A contact force in a linear potential

(a) A particle on the line has H = −d²/dx² + (1/2)δ(x) + V with V = |x| (ħ²/2m = 1). Enclose its lowest energy E₀.
(b) As in (a), with H = −d²/dx² + δ(x) + V.
(c) As in (a), with H = −d²/dx² + 2δ(x) + V.

Bounds are rounded outwards (lower ones down, upper ones up). Gaps and percentages come from the rounded numbers as printed.

(a) The ground state is even, so work on x > 0. The energy is ∫(ψ′² + Vψ²) + (1/4)ψ(0)². Completing the square with any W gives ∫((ψ′ + Wψ)² + Uψ²), with U = V + W′ − W², plus a boundary term. The boundary term is (W(0) + 1/4)ψ(0)², so W(0) = −1/4 gives E₀ ≥ inf U.

With W = ax/(x + 2) − 1/4, inf U is largest near a = 2.53. For W = 38x/(15(x + 2)) − 1/4, U = x + 76/(15(x + 2)²) − (137x − 30)²/(3600(x + 2)²), and
  (x + 2)²(U − 289/240) = x³ − 544x²/225 + 22x/15 = x(x − 272/225)² + 266x/50625 ≥ 0
so E₀ ≥ 289/240 > 1.2041.

Upper bound. In this form of the energy a trial state needs no condition at 0. Take ψ = (1 + 2x)φ with φ = e^(−4x/3), so that ψ′/φ = 2/3 − 8x/3. Averaging over the normalized φ², ⟨xⁿ⁺¹⟩/⟨xⁿ⟩ = 3(n + 1)/8, so ⟨x⟩ = 3/8, ⟨x²⟩ = 9/32 and ⟨x³⟩ = 81/256. Then
  norm = ⟨4x² + 4x + 1⟩ = 9/8 + 3/2 + 1 = 29/8
  kinetic = ⟨64x²/9 − 32x/9 + 4/9⟩ = 2 − 4/3 + 4/9 = 10/9
  potential = ⟨4x³ + 4x² + x⟩ = 81/64 + 9/8 + 3/8 = 177/64
Also ψ(0)²/∫φ² = 8/3, so E₀ ≤ (10/9 + 177/64 + 2/3)/(29/8) = 2617/2088 < 1.2534.

Take ψ = (1 + 2x + 9x²/5)φ with φ = e^(−9x/5), so that ψ′/φ = 1/5 − 81x²/25. Averaging over the normalized φ², ⟨xⁿ⁺¹⟩/⟨xⁿ⟩ = 5(n + 1)/18, so ⟨x⟩ = 5/18, ⟨x²⟩ = 25/162, ⟨x³⟩ = 125/972, ⟨x⁴⟩ = 625/4374 and ⟨x⁵⟩ = 15625/78732. Then
  norm = ⟨81x⁴/25 + 36x³/5 + 38x²/5 + 4x + 1⟩ = 25/54 + 25/27 + 95/81 + 10/9 + 1 = 757/162
  kinetic = ⟨6561x⁴/625 − 162x²/125 + 1/25⟩ = 3/2 − 1/5 + 1/25 = 67/50
  potential = ⟨81x⁵/25 + 36x⁴/5 + 38x³/5 + 4x² + x⟩ = 625/972 + 250/243 + 475/486 + 50/81 + 5/18 = 3445/972
Also ψ(0)²/∫φ² = 18/5, so E₀ ≤ (67/50 + 3445/972 + 9/10)/(757/162) < 1.2379.

So 1.2041 ≤ E₀ ≤ 1.2379, a gap of 2.7% of the zero-point energy. Numerically (uncertified) E₀ ≈ 1.23669. On the same scale the lower bound misses it by 2.6%, and the upper bounds 1.2534 and 1.2379 by 1.4% and 0.098%.

(b) The energy is ∫(ψ′² + Vψ²) + (1/2)ψ(0)². The boundary term is (W(0) + 1/2)ψ(0)², so W(0) = −1/2 gives E₀ ≥ inf U.

With W = ax/(x + 2) − 1/2, inf U is largest near a = 3.09. For W = 31x/(10(x + 2)) − 1/2, U = x + 31/(5(x + 2)²) − (13x − 5)²/(25(x + 2)²), and
  (x + 2)²(U − 32/25) = x³ − 101x²/25 + 102x/25 + 2/25 = x(x − 41/20)² + (3/50)(x − 49/48)² + 671/38400 ≥ 0
so E₀ ≥ 32/25 = 1.28.

Upper bound. Take ψ = (1 + 7x/3)φ with φ = e^(−4x/3), so that ψ′/φ = 1 − 28x/9. Averaging over the normalized φ², ⟨xⁿ⁺¹⟩/⟨xⁿ⟩ = 3(n + 1)/8, so ⟨x⟩ = 3/8, ⟨x²⟩ = 9/32 and ⟨x³⟩ = 81/256. Then
  norm = ⟨49x²/9 + 14x/3 + 1⟩ = 49/32 + 7/4 + 1 = 137/32
  kinetic = ⟨784x²/81 − 56x/9 + 1⟩ = 49/18 − 7/3 + 1 = 25/18
  potential = ⟨49x³/9 + 14x²/3 + x⟩ = 441/256 + 21/16 + 3/8 = 873/256
Also ψ(0)²/∫φ² = 8/3, so E₀ ≤ (25/18 + 873/256 + 4/3)/(137/32) = 14129/9864 < 1.433.

So 1.280 ≤ E₀ ≤ 1.433, a gap of 11% of the zero-point energy. Numerically (uncertified) E₀ ≈ 1.4074. On the same scale the lower bound misses it by 9.1%, and the upper by 1.8%.

(c) The energy is ∫(ψ′² + Vψ²) + ψ(0)². The boundary term is (W(0) + 1)ψ(0)², so W(0) = −1 gives E₀ ≥ inf U.

With W = ax/(x + 2) − 1, inf U is largest near a = 4.15. For W = 4x/(x + 2) − 1, U = x + 8/(x + 2)² − (3x − 2)²/(x + 2)², and
  (x + 2)²(U − 1) = x³ − 6x² + 12x = x(x − 3)² + 3x ≥ 0
so E₀ ≥ 1.

Upper bound. Take ψ = (1 + 11x/4)φ with φ = e^(−5x/4), so that ψ′/φ = 3/2 − 55x/16. Averaging over the normalized φ², ⟨xⁿ⁺¹⟩/⟨xⁿ⟩ = 2(n + 1)/5, so ⟨x⟩ = 2/5, ⟨x²⟩ = 8/25 and ⟨x³⟩ = 48/125. Then
  norm = ⟨121x²/16 + 11x/2 + 1⟩ = 121/50 + 11/5 + 1 = 281/50
  kinetic = ⟨3025x²/256 − 165x/16 + 9/4⟩ = 121/32 − 33/8 + 9/4 = 61/32
  potential = ⟨121x³/16 + 11x²/2 + x⟩ = 363/125 + 44/25 + 2/5 = 633/125
Also ψ(0)²/∫φ² = 5/2, so E₀ ≤ (61/32 + 633/125 + 5/2)/(281/50) = 37881/22480 < 1.686.

So 1.000 ≤ E₀ ≤ 1.686, a gap of 42% of the zero-point energy. Numerically (uncertified) E₀ ≈ 1.6476. On the same scale the lower bound misses it by 39%, and the upper by 2.3%.